Stability against breakup of a negative biexciton with hole masses 3 and 1 and electron masses 2, 1 and 1 in a plane

Five point charges move in a continuous plane, with H = Σ pᵢ²/2mᵢ + Σᵢ<ⱼ qᵢqⱼ/rᵢⱼ and ħ = 1. Particles 1 to 5 have charges +1, −1, +1, −1, −1 and masses 3, 2, 1, 1, 1. E is the bottom of the spectrum, at zero total momentum, with identical particles symmetric in space. Labels such as 12 name groups of particles. Is there a bound state, and by how much?

All bounds are rounded outwards (lower ones down, upper ones up). Percentages come from the printed numbers and, except the first trial function's, are rounded down.

By the HVZ theorem the continuum starts at the lowest breakup into two fragments. A trial energy proves binding only against lower bounds on those. A fragment with no attraction counts as 0, and a pair with attraction −g/r and ν = 1/mᵢ + 1/mⱼ has −2g²/ν. Triples are bounded below by a verified local energy (Barta) or by their pairs, and quadruples by a splitting into triples. Upper bounds come from Gaussians or from their own breakups. Rounded outwards:
12: g = 1, ν = 5/6, energy −2.4
14, 15: g = 1, ν = 4/3, energy −1.5
23: g = 1, ν = 1.5, energy [−1.3334, −1.3333]
34, 35: g = 1, ν = 2, energy −1
123: [−2.4128, −2.4032], at least 0.13% below its pair 12
124, 125: [−2.4188, −2.4090], at least 0.37% below its pair 12
134, 135: [−1.5285, −1.5201], at least 1.3% below its pair 14
145: [−1.6876, −1.6706], at least 11% below its pair 14
234, 235: [−1.3772, −1.3697], at least 2.7% below its pair 23
345: [−1.1297, −1.1215], at least 12% below its pair 34
1234, 1235: [−4.0969, −3.5013]
1245: [−2.7101, −2.4090]
1345: [−3.2367, −2.7513]
2345: [−1.6786, −1.3697]

The breakups, up to symmetry, are:
fragments | their charges | energy
345 + 12 | −1, 0 | [−3.5297, −3.5215]
1234 + 5 | 0, −1 | [−4.0969, −3.5013]
124 + 35 | −1, 0 | [−3.4188, −3.4090]
145 + 23 | −1, 0 | [−3.0210, −3.0039]
234 + 15 | −1, 0 | [−2.8772, −2.8697]
1345 + 2 | 0, −1 | [−3.2367, −2.7513]
1245 + 3 | −2, +1 | [−2.7101, −2.4090]
123 + 45 | +1, −2 | [−2.4128, −2.4032]
134 + 25 | +1, −2 | [−1.5285, −1.5201]
2345 + 1 | −2, +1 | [−1.6786, −1.3697]
245 + 13 | −3, +2 | 0
The threshold is in [−4.0969, −3.5215].

A first trial function is exp(−Σ aᵢⱼrᵢⱼ²), with a₁₂ = 2.3, a₁₄ = a₁₅ = 0.0060, a₂₃ = 0.0047, a₃₄ = a₃₅ = 0.16 and the rest zero. Its kinetic energy is Σaν ≈ (2.3 × 5/6 + 2 × 0.0060 × 4/3 + 0.0047 × 1.5 + 2 × 0.16 × 2) ≈ 2.58. Each ⟨1/r⟩ is √(2π/Ω), where Ω is the pair's resistance in a network of conductances aᵢⱼ: Ω₁₂ = 0.4342, Ω₁₃ = 61.51, Ω₁₄ = Ω₁₅ = 63.17, Ω₂₃ = 61.70, Ω₂₄ = Ω₂₅ = 63.36, Ω₃₄ = Ω₃₅ = 6.104, Ω₄₅ = 12.05. The potential energy is −3.804 + 0.3196 − 2 × 0.3154 − 0.3191 + 2 × 0.3149 − 2 × 1.015 + 0.7221 ≈ −5.11. The total, about −2.53, is 38% short of −4.0969.

Sums of such Gaussians, symmetrized and with every aᵢⱼ locally optimized as a random search adds terms, under a growing cap on their widths, give in ball arithmetic the upper bounds U. Margins are relative, and rounded down.
Gaussians | U | margin below −4.0969 | below −3.5215 (no proof) | seconds
1 | −2.73 | −33.4% | −22.5% | 0.06
4 | −3.37 | −17.8% | −4.31% | 0.3
12 | −3.54 | −13.6% | 0.525% | 0.6
35 | −3.6778 | −10.3% | 4.43% | 1.5
100 | −3.7118 | −9.40% | 5.40% | 4.4
300 | −3.7190 | −9.23% | 5.60% | 23

The best U is 0.20 below the fragments' own upper bound, but two upper bounds prove nothing. Binding stays unproved until 1234 + 5 can be shown to lie above −3.7190. A separate splitting of H into triples gives E ≥ −5.370, so the binding energy is at most 1.85.

In the last trial state (⟨1/r⟩ is rounded so as to raise the energy, and ⟨r⟩ is uncertified):
pairs | qᵢqⱼ | ⟨1/r⟩ | ⟨r⟩ | ⟨r⟩ of the pair alone
12 | −1 | 4.0363 | 0.544 | 0.417
13 | +1 | 1.2117 | 1.32 | –
14, 15 | −1 | 1.4243 | 1.51 | 0.667
23 | −1 | 1.5938 | 1.27 | 0.750
24, 25 | +1 | 1.0253 | 1.61 | –
34, 35 | −1 | 1.4879 | 1.42 | 1.00
45 | +1 | 0.75451 | 2.04 | –